Casimir inequalities for a spin-½ Heisenberg strip with four sites, two triangles and one square per cell

Each cell n ∈ ℤ has spins aₙ, bₙ, cₙ and dₙ of length ½ (ħ = 1), and

H = Σₙ [2 (aₙ·bₙ + aₙ·cₙ + dₙ·bₙ₊₁ + aₙ·dₙ + cₙ·bₙ₊₁ + dₙ·cₙ₊₁) − bₙ·aₙ₊₁ − cₙ·dₙ].

Bound the ground-state energy per cell, e, in exact rationals by adding angular momenta.

Bounds and percentage ranges are rounded outwards (lower ends down, upper ends up). The gap and percentages come from the printed bounds.

Averaged over n, let x = ⟨aₙ·bₙ⟩, y = ⟨aₙ·cₙ + dₙ·bₙ₊₁⟩/2, z = ⟨aₙ·dₙ + cₙ·bₙ₊₁⟩/2, u = ⟨bₙ·aₙ₊₁⟩, v = ⟨cₙ·dₙ⟩ and w = ⟨dₙ·cₙ₊₁⟩, so that e = 2x + 4y + 4z − u − v + 2w. A block here is two groups of spins, with one coupling inside each and one between them. The pairs in a group of total length A add up to [A(A + 1) − Σs(s + 1)]/2, and groups of lengths A ≥ B have a scalar product in [−B(A + 1), AB]. A block's lowest level, averaged over its images under the lattice's symmetries, is a linear inequality on the means, and a linear program combines these.

Single bonds give x ≥ −3/4, y ≥ −3/4, z ≥ −3/4, u ≤ 1/4, v ≤ 1/4 and w ≥ −3/4, so e ≥ −3/2 − 3 − 3 − 1/4 − 1/4 − 3/2 = −19/2 = −9.5.

Blocks of three spins:
- a₁·(b₁ + c₁) ≥ −½×(1 + 1), so x + y ≥ −1 (the last optimum had −3/2).
- a₁·(c₁ + d₁) ≥ −½×(1 + 1), so y + z ≥ −1 (was −3/2).
- d₁·(a₁ + c₂) ≥ −½×(1 + 1), so z + w ≥ −1 (was −3/2).
Then e = 2(x + y) + 2(y + z) + 2(z + w) − u − v ≥ −2 − 2 − 2 − 1/4 − 1/4 = −13/2 = −6.5. An optimal point is x = −1/2, y = −1/2, z = −1/2, u = 1/4, v = 1/4, w = −1/2.

Blocks of four spins:
- a₁·(b₁ + c₁ + d₁) ≥ −½×(3/2 + 1), so x + y + z ≥ −5/4 (was −3/2).
- d₁·(a₁ + b₂ + c₂) ≥ −½×(3/2 + 1), so y + z + w ≥ −5/4 (was −3/2).
Then e = 2(x + y + z) + 2(y + z + w) − u − v ≥ −5/2 − 5/2 − 1/4 − 1/4 = −11/2 = −5.5. An optimal point is x = −1/4, y = −1/4, z = −3/4, u = 1/4, v = 1/4, w = −1/4. Such blocks of five or six gain nothing in x, y, z, u, v and w alone.

All two-group blocks of up to six among seven consecutive spins (ordered a₁, b₁, c₁, d₁, a₂, …), with 15 unknowns, stay at −11/2.

From above, take products of blocks in which two groups at full length are coupled to their least total spin. The projection theorem gives the moments, and a bond between blocks has their product. Periods of 1 and 2 cells were searched.
- Single spins, repeated every two cells: point a₁, b₂, c₂, d₂ up and b₁, c₁, d₁, a₂ down. Then x = −1/4, y = −1/4, z = −1/4, u = 1/4, v = 1/4 and w = −1/4, so e ≤ −7/2 = −3.5.
- Pairs: nothing lower was found.
- Up to four spins, repeated every cell: couple a₁ + b₂ (spin 1) with c₁ + d₁ (spin 1) to a singlet, so that, for example, ⟨a₁·c₁⟩ = −1/2. Then x = 0, y = −1/2, z = −1/2, u = 0, v = 1/4 and w = 0, so e ≤ −17/4 = −4.25.

Numerically, weighted clusters of 13 spins certify e ≥ −5.034 (0.8 s for the best cluster tried), and a matrix-product state of bond dimension 32 certifies e ≤ −4.952 (1 s). The gap between the rational bounds −11/2 and −17/4 is 1.25, about 25% of |e| ≈ 4.952. By the numerical bounds, the rational lower bound's own error is 37 to 44% of that gap.

The matrix-product state has x = −0.3494, y = −0.4356, z = −0.3686, u = 0.1302, v = 0.2250 and w = −0.3410 (uncertified). Its excess over −11/2 is the sum of each inequality's slack times its multiplier:

inequality | slack | multiplier | product
x + y + z ≥ −5/4 | 0.0964 | 2 | 0.1928
y + z + w ≥ −5/4 | 0.1048 | 2 | 0.2096
u ≤ 1/4 | 0.1198 | 1 | 0.1198
v ≤ 1/4 | 0.0250 | 1 | 0.0250

These products, from the rounded means, add up to 0.5472.